Ising model on the bcc lattice, with J₁, J₂, J₃, J₄, J₆ and J₇

The infinite bcc lattice consists of the integer points (x, y, z) with all three coordinates even or all odd, with metric R² = x² + y² + z². Each site has a spin σ = ±1, and H = Σ J σᵢσⱼ, counting each pair once, with couplings labelled by symmetry class.

class | R² | example | pairs per site
1 | 3 | (0,0,0) to (1,1,1) | 4
2 | 4 | (0,0,0) to (2,0,0) | 3
3 | 8 | (0,0,0) to (2,2,0) | 6
4 | 11 | (0,0,0) to (3,1,1) | 12
6 | 16 | (0,0,0) to (4,0,0) | 3
7 | 19 | (0,0,0) to (3,3,1) | 12

Bound the ground-state energy per site, E₀, for (J₁, J₂, J₃, J₄, J₆, J₇) = (−6, 3, 1, 2, 1, 1) and (20, 14, −13, −9, 4, 7).

With spatial averages C = ⟨σᵢσⱼ⟩, the energy per site is E = 4J₁C₁ + 3J₂C₂ + 6J₃C₃ + 12J₄C₄ + 3J₆C₆ + 12J₇C₇. An inequality that holds in every state of a small cluster can be averaged over all the cluster's symmetry images. That makes it a linear constraint on these moments in any configuration, periodic or not. Below, a, b, c, … are the values on a cluster's sites, in order, and brackets give the classes of their pairs. Each step adds a constraint that the last optimum violates, and minimizes E again. The steps were picked from a wider search, with the final certificate known.

For (−6, 3, 1, 2, 1, 1), E = −24C₁ + 9C₂ + 6C₃ + 24C₄ + 3C₆ + 12C₇. Term by term, E ≥ −78 at the moments (C₁, C₂, C₃, C₄, C₆, C₇) = (1, −1, −1, −1, −1, −1).
On the triangle a (0,0,0), b (2,0,0), c (1,1,1) [ac, bc in class 1; ab in 2], ⟨(a+b−c)²⟩ = 3 − 4C₁ + 2C₂ ≥ 1, as the sum is odd, so L₁ = 1 − 2C₁ + C₂ ≥ 0. It was −2 at the last optimum; now linear programming gives E ≥ −60 at (1, 1, −1, −1, −1, −1).
On the triangle a (0,−2,0), b (−2,0,0), c (1,1,3) [ab in 3; ac, bc in 7], (a+b+c)² ≥ 1 gives L₂ = 1 + C₃ + 2C₇ ≥ 0. It was −2; now E ≥ −48 at (1, 1, −1, −1, −1, 0).
On (0,0,0), (4,0,0), (1,3,1) [ac in 4; ab in 6; bc in 7], (a+b+c)² ≥ 1 gives L₃ = 1 + C₄ + C₆ + C₇ ≥ 0. It was −1; now E ≥ −45 at (1, 1, −1, −1, 0, 0).
On (0,0,0), (4,0,0), (1,1,1) [ac in 1; bc in 4; ab in 6], (b+c−a)² ≥ 1 gives L₄ = 1 − C₁ + C₄ − C₆ ≥ 0. It was −1; now E ≥ −39 at (0, −1, −1, −1, 0, 0).
On (0,0,0), (3,1,1), (1,3,1) [bc in 3; ab, ac in 4], (a+b+c)² ≥ 1 gives L₅ = 1 + C₃ + 2C₄ ≥ 0. It was −2; now E ≥ −30 at (1, 1, −1/3, −1/3, −1/3, −1/3).
On a (1,1,−1), b (−2,0,0), c (0,0,0), d (0,2,0), e (1,1,1) [ac, ad, ce, de in 1; ae, bc, cd in 2; bd in 3; ab, be in 4], ⟨(a+b−c−d+e)²⟩ = 5 − 8C₁ + 2C₂ − 2C₃ + 4C₄ ≥ 1, so L₆ = 2 − 4C₁ + C₂ − C₃ + 2C₄ ≥ 0. It was −4/3; now E ≥ −27 at (0, −1, 0, −1/2, 0, −1/2).
On a (1,1,−1), b (0,0,0), c (2,0,0), d (0,2,0), e (1,1,1) [ab, ac, ad, be, ce, de in 1; ae, bc, bd in 2; cd in 3], ⟨(b+c+d−a−e)²⟩ = 5 − 12C₁ + 6C₂ + 2C₃ ≥ 1, so L₇ = 2 − 6C₁ + 3C₂ + C₃ ≥ 0. It was −1; now E ≥ −105/4 at (−1/8, −1, 1/4, −5/8, 1/4, −5/8).
On a (3,1,−1), b (0,0,0), c (0,2,0), d (3,−1,1), e (1,1,1), f (3,3,1), g (0,0,2), k (0,2,2), l (3,1,3) [be, ce, eg, ek in 1; bc, bg, ck, gk in 2; ad, ae, af, bk, cg, de, dl, ef, el, fl in 3; ab, ac, bd, cf, dg, fk, gl, kl in 4; al, df in 6; ag, ak, bf, bl, cd, cl, dk, fg in 7], ⟨(a+b+c+d−e+f+g+k+l)²⟩ = 9 − 8C₁ + 8C₂ + 4C₃ + 16C₄ + 4C₆ + 16C₇ ≥ 1, so L₈ = 2 − 2C₁ + 2C₂ + C₃ + 4C₄ + C₆ + 4C₇ ≥ 0. It was −17/4; now E ≥ −21 at (3/4, 1, −1/2, −1/4, −2/3, −1/12).
On a (0,0,0), b (1,1,1), c (3,1,1), d (1,3,1), e (0,0,2) [ab, be in 1; ae, bc, bd in 2; cd in 3; ac, ad, ce, de in 4], ⟨(a−b+c+d+e)²⟩ = 5 − 4C₁ − 2C₂ + 2C₃ + 8C₄ ≥ 1, so L₉ = 2 − 2C₁ − C₂ + C₃ + 4C₄ ≥ 0. It was −2; now E ≥ −16 at (23/30, 13/15, 0, 1/10, −3/5, −1/2).
The certificate is E + 16 = L₆ + (3/2)L₇ + 3L₈ + (5/2)L₉, in which no term is negative. From above, a search of periodic cells suggests σ = −1 only where x − z ≡ 0, 2 mod 8 (4-site cell). Per cell 4 of 16, 4 of 12, 12 of 24, 28 of 48, 8 of 12 and 28 of 48 pairs are antiparallel, and the moments are (1/2, 1/3, 0, −1/6, −1/3, −1/6), so E₀ = −16.
Relative to the ordering energy (a uniformly random configuration’s energy minus this one’s), 16, the gap went 388%, 275%, 200%, 181%, 144%, 88%, 69%, 64%, 31%, 0, and dropping one constraint reopens it to 13% (L₆), 13% (L₇), 64% (L₈) or 31% (L₉). The simpler choice of σ = −1 only where x − z ≡ 0 mod 4 (2-site cell) has moments (0, −1/3, −1/3, 0, 1, 0), so the certificate's nonzero terms are L₆ = 2, L₇ = 2/3, L₈ = 2 and L₉ = 2, and it lies 2 + (3/2)·(2/3) + 3·2 + (5/2)·2 = 14 above the lower bound.

For (20, 14, −13, −9, 4, 7), E = 80C₁ + 42C₂ − 78C₃ − 108C₄ + 12C₆ + 84C₇. With L₁ to L₉, E ≥ −404 at (−1, −1, 1, 1, −1, −1).
On (−2,0,0), (1,3,1), (0,0,2) [ac in 3; bc in 4; ab in 7], (a+b−c)² ≥ 1 gives L₁₀ = 1 − C₃ − C₄ + C₇ ≥ 0. It was −2; now E ≥ −244 at (−1, −1, −1/3, 1, −1, −1/3).
On the sites of L₁, (a+b+c)² ≥ 1 gives L₁₁ = 1 + 2C₁ + C₂ ≥ 0. It was −2; now E ≥ −1472/9 at (−1/9, −7/9, −1/3, 1, −1, −1/3).
On (0,0,0), (3,3,1), (0,0,2) [ac in 2; ab, bc in 7], (a+b+c)² ≥ 1 gives L₁₂ = 1 + C₂ + 2C₇ ≥ 0. It was −4/9; now E ≥ −488/3 at (−1/3, −1/3, −1/3, 1, −1, −1/3).
On (0,0,0), (0,2,0), (3,1,1) [ab in 2; ac, bc in 4], (a+b−c)² ≥ 1 gives L₁₃ = 1 + C₂ − 2C₄ ≥ 0. It was −4/3; now E ≥ −160 at (−1, 1, −1/3, 1, −1, −1/3).
On (−2,0,0), (0,0,0), (1,1,1) [bc in 1; ab in 2; ac in 4], (b+c−a)² ≥ 1 gives L₁₄ = 1 + C₁ − C₂ − C₄ ≥ 0. It was −2; now E ≥ −148 at (−1/2, 0, 0, 1/2, −1, −1/2).
On a (1,−1,−1), b (−1,1,−1), c (3,1,−1), d (1,3,−1), e (0,0,0), f (2,0,0), g (0,2,0), k (2,2,0), l (1,−1,1), m (−1,1,1), o (1,1,1), p (3,1,1), r (1,3,1), s (0,0,2), t (2,0,2), u (0,2,2), v (2,2,2), add these lines, whose means follow the arrows:
  2(eo + fo + go + ko) + el + em + fl + fp + gm + gr + kp + kr + ls + lt + ms + mu + pt + pv + ru + rv → 24C₁
  ef + eg + fk + gk + lo + mo + op + or − (al + bm + cp + dr) → 4C₂
  −(ao + bo + co + do) − 4(sv + tu) → −12C₃
  −(ag + ak + bf + bk + ce + cg + de + df + lu + lv + mt + mv + ps + pu + rs + rt) − 2(as + at + bs + bu + ct + cv + du + dv) → −32C₄
  −2(ad + bc) → −4C₆
  2(au + av + bt + bv + cs + cu + ds + dt) → 16C₇
Over 2¹⁷ states the least sum is −20, so L₁₅ = 5 + 6C₁ + C₂ − 3C₃ − 8C₄ − C₆ + 4C₇ ≥ 0. It was −3; now E ≥ −692/5 at (−1/5, −3/5, 3/5, 1/5, −1, −1/5).
On (−2,0,0), (2,0,0), (0,2,0) [ac, bc in 3; ab in 6], (a+b−c)² ≥ 1 gives L₁₆ = 1 − 2C₃ + C₆ ≥ 0. It was −6/5; now E ≥ −451/4 at (−5/16, −3/8, 0, 5/16, −1, −5/16).
On (−2,0,0), (0,0,0), (2,0,0) [ab, bc in 2; ac in 6], (a+b+c)² ≥ 1 gives L₁₇ = 1 + 2C₂ + C₆ ≥ 0. It was −3/4; now E ≥ −108 at (0, −1, 1, 0, 1, 0).
The certificate is E + 108 = (46/3)L₁₂ + (2/3)L₁₃ + (40/3)L₁₅ + 19L₁₆ + (19/3)L₁₇. Take σ = +1 only where x + y + z ≡ 0 mod 3 (3-site cell). Per cell 6 of 12, 6 of 9, 6 of 18, 12 of 36, 6 of 9 and 24 of 36 pairs are antiparallel, and the moments are (0, −1/3, 1/3, 1/3, −1/3, −1/3), so E₀ = −108.
Relative to the ordering energy, 108, the gap went 274%, 126%, 51%, 51%, 48%, 37%, 28%, 4.4%, 0, and dropping one constraint reopens it to 6.8% (L₁₂), 37% (L₁₅), 20% (L₁₆) or 4.4% (L₁₇). Dropping just L₁₃ costs nothing. The simpler choice of σ = −1 only where x ≡ 0 mod 2 (2-site cell, B2 order) has moments (−1, 1, 1, −1, 1, −1), so the certificate's nonzero terms are L₁₃ = 4 and L₁₇ = 4, and it lies (2/3)·4 + (19/3)·4 = 28 above the lower bound.

The searches whose results were kept took 3 s.